A wire network of eight cells at flux 1/10 per square

· 1 · · ·
· 2 3 4 5
6 2 7 8 ·

Equal digits mark the unit squares of one cell, and thin wires follow the cells' outlines. With f = 1/10 flux quanta per square, bound the lowest eigenvalue λ of (−i d/ds − a)², where a is the vector potential along a wire and junctions are Kirchhoff. In a superconductor, λ sets the Little–Parks shift of Tc.

Bounds are rounded outwards (lower ones down, upper ones up). Percentages come from the printed bounds.

From the picture's lower left corner, the junctions are at A(1, 2), B(2, 2), C(3, 2), D(4, 2), E(1, 1), F(2, 1), G(3, 1), H(4, 1), I(1, 0), J(2, 0), K(3, 0). A ring of length P whose flux is δ from an integer costs at least (2πδ/P)². Share out each wire's kinetic energy among rings:

cells enclosed | wires | P | flux | level | share | share×level ≥
1 | AB AB′ | 4 | 1/10 | π²/400 | 1/2 | 0.0123
5 | DH DH′ | 4 | 1/10 | π²/400 | 1/2 | 0.0123
6 | EI EI′ | 4 | 1/10 | π²/400 | 1/2 | 0.0123
8 | GH GK HK | 4 | 1/10 | π²/400 | 2/5 | 0.0098
1, 2, 6 | AB′ AE BF EI′ FJ IJ | 10 | 2/5 | 4π²/625 | 1/5 | 0.0126
3, 4, 5 | BC BF CD DH′ FG GH | 8 | 3/10 | 9π²/1600 | 1/5 | 0.0111
4, 7, 8 | CD CG DH FG FJ HK JK | 8 | 3/10 | 9π²/1600 | 1/10 | 0.0055
1, 2, 3, 4 | AB′ AE BC CD DH EI FG FJ GH IJ | 12 | 1/2 | π²/144 | 1/5 | 0.0137
1, 2, 3, 7 | AB′ AE BC CG EI GK IJ JK | 10 | 1/2 | π²/100 | 1/10 | 0.0098
2, 3, 4, 7 | AB AE BC CD DH EI GH GK IJ JK | 10 | 1/2 | π²/100 | 1/10 | 0.0098
2, 3, 6, 7 | AB AE BC CG EI′ GK IJ JK | 10 | 1/2 | π²/100 | 1/5 | 0.0197
2, 4, 7, 8 | AB AE BF CD CG DH EI FG HK IJ JK | 12 | 1/2 | π²/144 | 1/10 | 0.0068
2, 6, 7, 8 | AB AE BF EI′ FG GH HK IJ JK | 12 | 1/2 | π²/144 | 1/10 | 0.0068
4, 5, 7, 8 | CD CG DH′ FG FJ HK JK | 10 | 2/5 | 4π²/625 | 1/10 | 0.0063
3, 4, 5, 7, 8 | BC BF CD DH′ FJ HK JK | 10 | 1/2 | π²/100 | 1/5 | 0.0197

No wire's shares may exceed 1 in all, and each wire collects share×level from every ring through it. The phase θ is for later.

wire | cells beside it | ℓ | θ = 2πf∫x dy | share used | cost per probability
AB | 1, 2 | 1 | 0 | 1 | 0.0123 + 0.0098 + 0.0197 + 0.0068 + 0.0068 = 0.0554
AB′ | 1 | 3 | −π/5 | 1 | 0.0123 + 0.0126 + 0.0137 + 0.0098 = 0.0484
AE | 2 | 1 | −π/5 | 1 | 0.0126 + 0.0137 + 0.0098 + 0.0098 + 0.0197 + 0.0068 + 0.0068 = 0.0792
BC | 3 | 1 | 0 | 1 | 0.0111 + 0.0137 + 0.0098 + 0.0098 + 0.0197 + 0.0197 = 0.0838
BF | 2, 3 | 1 | −2π/5 | 4/5 | 0.0126 + 0.0111 + 0.0068 + 0.0068 + 0.0197 = 0.0570
CD | 4 | 1 | 0 | 1 | 0.0111 + 0.0055 + 0.0137 + 0.0098 + 0.0068 + 0.0063 + 0.0197 = 0.0729
CG | 3, 4 | 1 | −3π/5 | 3/5 | 0.0055 + 0.0098 + 0.0197 + 0.0068 + 0.0063 = 0.0481
DH | 4, 5 | 1 | −4π/5 | 1 | 0.0123 + 0.0055 + 0.0137 + 0.0098 + 0.0068 = 0.0481
DH′ | 5 | 3 | −π | 1 | 0.0123 + 0.0111 + 0.0063 + 0.0197 = 0.0494
EI | 2, 6 | 1 | −π/5 | 1 | 0.0123 + 0.0137 + 0.0098 + 0.0098 + 0.0068 = 0.0524
EI′ | 6 | 3 | 0 | 1 | 0.0123 + 0.0126 + 0.0197 + 0.0068 = 0.0514
FG | 3, 7 | 1 | 0 | 4/5 | 0.0111 + 0.0055 + 0.0137 + 0.0068 + 0.0068 + 0.0063 = 0.0502
FJ | 2, 7 | 1 | −2π/5 | 4/5 | 0.0126 + 0.0055 + 0.0137 + 0.0063 + 0.0197 = 0.0578
GH | 4, 8 | 1 | 0 | 1 | 0.0098 + 0.0111 + 0.0137 + 0.0098 + 0.0068 = 0.0512
GK | 7, 8 | 1 | −3π/5 | 4/5 | 0.0098 + 0.0098 + 0.0098 + 0.0197 = 0.0491
HK | 8 | 2 | −4π/5 | 1 | 0.0098 + 0.0055 + 0.0068 + 0.0068 + 0.0063 + 0.0197 = 0.0549
IJ | 2 | 1 | 0 | 1 | 0.0126 + 0.0137 + 0.0098 + 0.0098 + 0.0197 + 0.0068 + 0.0068 = 0.0792
JK | 7 | 1 | 0 | 1 | 0.0055 + 0.0098 + 0.0098 + 0.0197 + 0.0068 + 0.0068 + 0.0063 + 0.0197 = 0.0844

The cheapest wire bounds the whole, so λ ≥ 0.0481, set by CG and DH. From above, London's trial state has constant modulus. If its phase winds (0, 0, 0, 0, 0, 0, 0, 0) times around the cells, its loop currents 2πj obey Kirchhoff's equations, with lengths as resistances and winding − flux as the source:

4j₁ − j₂ = −1/10
−j₁ + 6j₂ − j₃ − j₆ − j₇ = −1/5
−j₂ + 4j₃ − j₄ − j₇ = −1/10
−j₃ + 4j₄ − j₅ − j₈ = −1/10
−j₄ + 4j₅ = −1/10
−j₂ + 4j₆ = −1/10
−j₂ − j₃ + 4j₇ − j₈ = −1/10
−j₄ − j₇ + 4j₈ = −1/10

Thus j ≈ (−0.04370, −0.07482, −0.08164, −0.07189, −0.04297, −0.04370, −0.07985, −0.06293), and Σj×(right side) ≈ 0.05763. Times 4π², over the total length 25, this gives λ ≤ 0.09101. The windings (0, 1, 0, 0, 0, 0, 0, 0) give the next-lowest value, 0.1875.

Solving on each wire gives an exact count. The levels below k² number Σ⌊kℓ/π⌋ plus the negative pivots of the Hermitian matrix with diagonal Σ cot kℓ and off-diagonals −Σexp(iθ)/sin kℓ.

Here every kℓ is below π, so only the pivots count.

k | pivots, A to K | count
0.298 | 7.31, 7.79, 8.28, 5.91, 5.04, 7.70, 9.03, 3.18, 2.90, 3.64, 0.0044 | 0
0.2981 | 7.31, 7.79, 8.28, 5.91, 5.04, 7.70, 9.02, 3.18, 2.90, 3.64, −0.0010 | 1

The count gives 0.088804 ≤ λ ≤ 0.088864. The rings reach 54% of that upper bound, and London's exceeds it by 2.4%.

The three methods at this and other fields:

flux f | rings' bound, best shares | λ | London's bound | windings
1/20 | 0.0129 | 0.0226 to 0.0227 | 0.0228 | (0, 0, 0, 0, 0, 0, 0, 0)
1/10 | 0.0506 | 0.088804 to 0.088864 | 0.0911 | (0, 0, 0, 0, 0, 0, 0, 0)
1/5 | 0.0839 | 0.187 to 0.188 | 0.225 | (0, 1, 0, 0, 0, 0, 0, 0)
3/10 | 0.124 | 0.256 to 0.257 | 0.355 | (0, 1, 0, 1, 0, 0, 0, 0)
2/5 | 0.0877 | 0.356 to 0.357 | 0.455 | (0, 1, 0, 1, 0, 0, 1, 0)
1/2 | 0.154 | 0.424 to 0.425 | 0.535 | (0, 1, 0, 1, 0, 1, 1, 0)